Barta bounds for the 4fδ level of SH¹⁶⁺ at R = 0.6

An electron in ℝ³ has H = −½Δ − 16/r_A − 1/r_B in atomic units, with A and B fixed 0.6 apart. With ξ = (r_A+r_B)/0.6 and η = (r_B−r_A)/0.6, 4fδ is ρ²e^(2iφ)f(ξ)g(η), in cylindrical ρ and φ, where f has no node and g has one node. We enclose its energy E without any integral.

Bounds are rounded outwards (lower ones down, upper ones up). Gaps come from the printed bounds.

For E = −(50/9)p², 2r_Ar_B(H−E) acts on fg as the sum of
X = −(ξ²−1)∂² − 6ξ∂ + p²(ξ²−1) − 10.2ξ and Y = −(1−η²)∂² + 6η∂ + p²(1−η²) − 9η.
X's lowest eigenvalue α and Y's second β grow with p and cancel at 4fδ, so α + β ≥ 0 at some p proves E ≥ −(50/9)p². Barta's inequality, applied between the nodes, keeps them within the ranges of Xf/f and Yg/g for trial functions with the right numbers of nodes. These ratios have poles unless Xf and Yg vanish at the nodes.

From below, take p = 1.275, t = (ξ−1)/(ξ+1) in [0,1), and f = (ξ+1)^(1) e^(−1.275ξ)h(t). Then Xf/f has the term (2.55×4 − 10.2)ξ = 0, and the rest is −5.55 − 3t − [t(1−t)²h″ + (3 − 5.1t − 3t²)h′]/h. Put h = exp(∫v dt) with v = 0.37. That makes the rest
−6.66 − 1.2499t + 1.3838t² − 0.1369t³,
whose turning and end values are −6.6600 at t = 0, −6.9563 at 0.49 and −6.6630 at 1. So α ≥ −6.957.
Put g = (η−0.34)exp(∫v dη) with v = ℓ + (η−0.34)(0.04 − 0.01η), where ℓ ≈ 1.1533 has the least degree that makes Yg vanish at 0.34. Then Yg/g = 1.6256 − 9η − 1.6256η² − (1−η²)(1.3424 + 0.0789η − 0.0209η² − 0.0009η³ + 0.0001η⁴) + 6η(1.1397 + 0.0434η − 0.01η²) − (−6.7043 − 2.3266η − 0.08η² + 0.02η³), the last bracket coming from differentiating the factor (η−0.34). That is
6.9875 + 0.0861η + 0.0781η² − 0.0002η³ − 0.0210η⁴ − 0.0009η⁵ + 0.0001η⁶,
which runs from 6.9597 at η = −1 to 7.1297 at 1. So β ≥ 6.959, α + β ≥ 0.002, and E ≥ −(50/9)(1.275)² ≥ −9.032. Here and below, coefficients are shown rounded, but each step and value uses the exact ones.

From above, take p = 1.25, and f = (ξ+1)^(1.08) e^(−1.25ξ)h(t). Then Xf/f has the term (2.5×4.08 − 10.2)ξ = 0, and the rest is −5.94 − 3.326t − [t(1−t)²h″ + (3 − 4.84t − 3.16t²)h′]/h. Put h = exp(∫v dt) with v = 0.4. That makes the rest
−7.14 − 1.550t + 1.584t² − 0.16t³,
whose turning and end values are −7.140 at t = 0, −7.541 at 0.53 and −7.266 at 1. So α ≤ −7.14.
Put g = (η−0.34)exp(∫v dη) with v ≈ 1.153, which makes Yg vanish at 0.34. Then Yg/g = 1.563 − 9η − 1.563η² − (1−η²)(1.330) + 6η(1.153) − (−6.784 − 2.307η)
= 7.017 + 0.227η − 0.232η²,
whose turning and end values are 6.558 at η = −1, 7.072 at 0.49 and 7.011 at 1. So β ≤ 7.08, α + β ≤ −0.06, and E ≤ −(50/9)(1.25)² ≤ −8.68.

At p = 1.275, α's floor −6.957 becomes −8.55 without the coefficient 0.37. At p = 1.275, β's floor 6.959 becomes 5.27 with the node 0.34 at 0.29, 5.45 with the node 0.34 at 0.39, 6.63 without the coefficient 0.04 and 6.87 without the coefficient −0.01. Without (ξ+1)^(1), Xf/f would fall like −2.55ξ and give no bound.

Tuning p, the nodes and the polynomials in the two exponents, of the listed degrees in t and η, gives these bounds on E. It starts from a fit to the finite-difference results below. The slack is how far the floors lie under α and β at the true p.
degrees | lower | upper | gap/(−E) | slack under α, β | time
0, 1 | −10.1 | −7.8 | 26% | 2, 0.3 | 30 ms
0, 2 | −9.85 | −7.90 | 22% | 2, 0.02 | 40 ms
1, 3 | −9.01 | −8.81 | 2.2% | 0.02, 0.003 | 50 ms
1, 4 | −9.01 | −8.81 | 2.2% | 0.02, 9×10⁻⁵ | 60 ms
2, 5 | −8.9910 | −8.9866 | 0.049% | 0.003, 9×10⁻⁶ | 60 ms
3, 7 | −8.98900 | −8.98856 | 0.0049% | 9×10⁻⁵, <10⁻⁶ | 80 ms
4, 9 | −8.988955 | −8.988936 | 0.00021% | 2×10⁻⁵, <10⁻⁶ | 0.1 s

Finite differences, uncertified, give E ≈ −8.98894 and α = −β ≈ −7.005, with g vanishing at η ≈ 0.337.